Ground state of 15 particles with the Coulomb repulsion 1/r on an oblate spheroid

15 identical classical particles lie on the spheroid ρ² + (z/0.25)² = 1 (ρ is the distance from the z axis). Each of the 105 pairs adds v = 1/r, with r the straight-line distance. Enclose the lowest energy E₀ over all configurations.

Bounds, including the cost of any other n, are rounded outwards (lower ones down, upper ones up). Gaps come from the printed bounds.

The tangent in r² at r = 1.46 gives v ≥ 1.0273 − 0.16067r² (rounded outwards). All points lie in a ball of squared radius 1, so Σ_pairs r² ≤ 225, and E₀ ≥ 71.7. A regular 15-gon at ρ = 1 has the distances 0.416, 0.813, 1.176, 1.486, 1.732, 1.902, 1.989. Unrounded, they give v = 2.405, 1.229, 0.8507, 0.6728, 0.5774, 0.5257, 0.5028, so E₀ ≤ 101.46.

The best of 600 numerical descents (point group C1), with its particles grouped by place on the meridian, and with distances and energies from the unrounded positions:
particles | ρ | z | azimuths φ (°) | nearest r | Σv within
1 | 0.242 | 0.243 | 161 | 0.686 | 0
13 | 1 | −0.003 to 0.003 | 0 28 55 83 110 138 166 194 222 249 276 304 332 | 0.47 to 0.48 | 72.35271
1 | 0.242 | −0.243 | 341 | 0.686 | 0
Pairs between rows add 12.77634 (1 with 2), 1.45849 (1 with 3), 12.77634 (2 with 3). The total, verified and rounded up, gives E₀ ≤ 99.3639.

Let K(x, x′) = Σ_m K_m(s, s′) cos m(φ − φ′), s being the place on the meridian. If each K_m is a positive semidefinite form in a few functions of s, then Σ_ij K, with i = j included, is a sum of squares. Subtracting it and sharing the one-body terms among the pairs gives E₀ ≥ 105 min [v − 2K(x, x′) + W(x) + W(x′)] with W = −K(x, x)/14. With functions adapted to the trial configuration above, a semidefinite program picks K at sampled positions, and the minimum is then bounded rigorously on small cells that cover all positions. Its dual, the relaxed optimum, is a pair distribution that no configuration need have. The table gives its (uncertified) particle count and mean z in zones cut midway between the rows above. Gaps are relative to 15a|v′(a)| = 31.4, with a = 0.477 the median nearest distance.
functions for m = 0, 1, … | relaxed optimum | lower bound | gap | seconds
3 1 1 1 | 0.01 at 0.23, 14.98 at ≈0, 0.01 at −0.23 | 88.3 | 35% | 6.3
4 3 1 1 1 1 | 0.36 at 0.25, 14.06 at ≈0, 0.58 at −0.25 | 95.53 | 12% | 6.6
6 5 3 3 1 1 1 1 1 | 0.84 at 0.24, 13.32 at ≈0, 0.84 at −0.24 | 98.827 | 1.7% | 8.6
8 7 5 5 4 3 3 2 1 1 1 1 | 1 at 0.24, 13 at ≈0, 1 at −0.24 | 99.3506 | 0.042% | 9.1
12 9 9 7 7 6 5 4 3 3 3 2 1 1 1 1 | 1 at 0.24, 13 at ≈0, 1 at −0.24 | 99.3521 | 0.038% | 8.9

A harmonic costs nothing on a thin ring where its own sum vanishes. On the trial's largest row, the unrounded angles give Σ_ij cos m(φ − φ′) = 0, 0.01, 0, 3×10⁻⁵, 3×10⁻⁹, 2×10⁻⁷, 1×10⁻⁶, 2×10⁻⁹, 0.0004, 0, 0.19, 0, 168.47, 0 for m = 1 to 14. Most of the best kernel's gap of 0.0118 is lost in passing from sampled positions to whole cells.

The number n of particles with |z| < 0.25 cos(7π/32) ≈ 0.193 is 13 in the trial and 13 in the best kernel's relaxed optimum. Once n is fixed, pairs with two, one or no particles there can have separate minima. For n = 13 a new kernel gives 78 × 0.946302 + 26 × 0.9498104 + 1 × 0.8478519 ≥ 99.3544. One more kernel is made for n = 0 to 12 together and one for n = 14 to 15 together (54 s in all), and each n takes the best bound from any kernel, the earlier ones included:
n | E, at least
0 to 10 | 101.2920
11 | 100.5302
12 | 99.8163
13 | 99.3544
14 | 99.6251
15 | 100.3641
Every ground state thus has n = 13, and any other n costs at least 0.26 more. In all, 99.3544 ≤ E₀ ≤ 99.3639, a gap of 0.030% against the tangent's 88%.